Freezing one spin at a time: a lower bound for a 16-site piece of the square lattice in the attractive Hubbard model

The sites, with one orbital each, lie on a square grid:

 1   2   3   4   5
 6   7   8   9  10  11
    12  13      14  15
    16

The 21 nearest-neighbour bonds are 1–2–3–4–5, 6–7–8–9–10–11, 12–13, 14–15, 1–6, 2–7, 3–8, 4–9, 5–10, 7–12, 8–13, 10–14, 11–15 and 12–16. The Hamiltonian is H = −t Σ hᵢⱼ + U Σ nᵢ↑nᵢ↓, where hᵢⱼ = Σσ (c†ᵢσ cⱼσ + h.c.) hops along a bond. Here t = 1 and U = −4, so energies are in units of t.

We bound E₀, the lowest energy of this finite lattice model with 14 electrons, from below using only 16×16 matrices.

Bounds are rounded outwards (lower ones down, upper ones up), unless marked “about”. Gaps and percentages come from the printed numbers.

The one-electron levels are ±2.965, ±2.396, ±1.687, ±1.560, ±0.893, ±0.629 and 0 (four times), so 14 free electrons leave an open shell, with two in the four orbitals at 0. Minimizing the one-body part and the interaction separately gives about −48.26. From above, the best determinant found gives −36.939 and a matrix-product state of bond dimension 200 gives E₀ ≤ −38.103, a correlation energy of 1.164.

Every multiplet has a state with seven electrons of each spin. Write H = H↑ + H↓, where H↑ has the up spins' one-body terms and half of the interaction. The down electrons don't move in H↑ (a Falicov–Kimball model), so its minimum is found by freezing them on seven sites, lowering those by 2, and filling the lowest seven levels. H↓ has the same minimum. There are 11,440 patterns, in 8,437 symmetry classes, and all were bounded in interval arithmetic in 0.5 s. These are the lowest eight and the highest two. A bond is cut if just one of its ends holds a frozen electron.

frozen on | equivalent patterns | bonds cut | moving electrons there | energy ≥
{2, 4, 6, 8, 10, 12, 15} | 1 | 21 | 5.67 | −20.0606
{2, 4, 6, 8, 10, 15, 16} | 1 | 19 | 5.61 | −19.8058
{2, 4, 6, 8, 11, 12, 14} | 1 | 19 | 5.65 | −19.7852
{1, 2, 4, 8, 10, 12, 15} | 1 | 19 | 5.64 | −19.7167
{2, 5, 6, 8, 11, 12, 14} | 1 | 18 | 5.60 | −19.7004
{2, 4, 6, 8, 10, 11, 12} | 2 | 19 | 5.65 | −19.6977
{1, 4, 7, 8, 10, 12, 15} | 1 | 18 | 5.63 | −19.6844
{2, 5, 6, 8, 10, 12, 15} | 1 | 18 | 5.58 | −19.6610
{1, 6, 7, 8, 9, 11, 15} | 2 | 9 | 5.17 | −18.2086
{1, 6, 8, 9, 11, 13, 15} | 2 | 9 | 5.31 | −18.2064

With {2, 4, 6, 8, 10, 12, 15} frozen, the filled levels are −4.129, −3.596, −2.961, −2.853, −2.341, −2.181 and −2, and the next is 0.000. No pattern cuts more than its 21 bonds. Before rounding, the filled levels add up to the table's first energy, so E₀ ≥ 2×(−20.0606) = −40.1212. That closes 80% of the distance from −48.26 to the upper bound and leaves 173% of the correlation energy.

Nothing yet makes the frozen and the moving electrons share one density, as the two spins do at Sᶻ = 0 in any multiplet. Adding Σ wᵢ(nᵢ↑ − nᵢ↓) to H↑ and subtracting it from H↓ leaves H unchanged, and keeps the halves mirror images. A moving electron now pays wᵢ and a frozen one −wᵢ. The table gives mean densities per spin and site for the pattern above, each rounded on its own, and tuned values of w, with w₁ = 0.

equivalent sites | frozen | moving | trial state | w
1 | 0 | 0.15 | 0.30 | 0
2 | 1 | 0.82 | 0.64 | −0.17
3 | 0 | 0.19 | 0.34 | −0.04
4 | 1 | 0.81 | 0.65 | −0.15
5 | 0 | 0.14 | 0.28 | 0.08
6 | 1 | 0.85 | 0.65 | −0.13
7 | 0 | 0.19 | 0.29 | 0.02
8 | 1 | 0.78 | 0.64 | −0.11
9 | 0 | 0.16 | 0.28 | 0
10 | 1 | 0.78 | 0.64 | −0.17
11, 14 | 0 | 0.13 | 0.26 | 0.22
12 | 1 | 0.78 | 0.62 | 0.1
13 | 0 | 0.13 | 0.23 | 0.37
15 | 1 | 0.84 | 0.65 | −0.09
16 | 0 | 0.11 | 0.27 | 0.78

lowest patterns now | bonds cut | filled levels' sum ≥ | Σw over the pattern | energy ≥
{2, 4, 6, 8, 10, 12, 15} | 21 | −20.4795 | −0.72 | −19.7595
{1, 3, 5, 7, 9, 11, 16} | 17 | −18.6970 | 1.06 | −19.7570
{1, 3, 7, 9, 11, 13, 16} | 17 | −18.4066 | 1.35 | −19.7566
{1, 3, 7, 10, 13, 15, 16} | 18 | −18.8866 | 0.87 | −19.7566
{1, 3, 5, 7, 9, 11, 13} | 18 | −19.1065 | 0.65 | −19.7565
{3, 5, 9, 11, 12, 14, 16} | 14 | −18.3937 | 1.36 | −19.7537

So E₀ ≥ 2×(−19.7595) = −39.5190, and the gap shrinks by 30%, to 122% of the correlation energy. For other U and electron numbers N the same steps give:

U | N | a lowest pattern at w = 0 | bonds cut | E₀ ≥ | with tuned w | E₀ ≤ (determinant)
0.5 | 14 | {1, 5, 7, 11, 13, 14, 16} | 15 | −19.243 | −19.034 | −18.814
2 | 14 | {1, 5, 7, 11, 13, 14, 16} | 15 | −16.753 | −16.143 | −14.641
4 | 14 | {1, 5, 9, 11, 13, 14, 16} | 14 | −14.479 | −13.620 | −10.658
8 | 14 | {1, 5, 9, 11, 13, 14, 16} | 14 | −11.959 | −11.026 | −7.162
16 | 14 | {1, 6, 11, 13, 14, 15, 16} | 7 | −10.076 | −9.417 | −5.662
−4 | 8 | {2, 8, 10, 12} | 14 | −25.245 | −24.724 | −22.608
−4 | 10 | {2, 4, 8, 10, 12} | 17 | −30.487 | −29.846 | −27.581
−4 | 12 | {2, 4, 8, 10, 12, 15} | 19 | −35.349 | −34.724 | −32.279
−4 | 16 | {2, 4, 6, 8, 10, 11, 12, 14} | 19 | −43.689 | −43.689 | −40.537
−4 | 18 | {1, 3, 5, 7, 9, 11, 13, 14, 16} | 21 | −48.122 | −47.519 | −44.939
−4 | 20 | {1, 3, 5, 6, 7, 9, 11, 13, 14, 16} | 19 | −51.349 | −50.724 | −48.279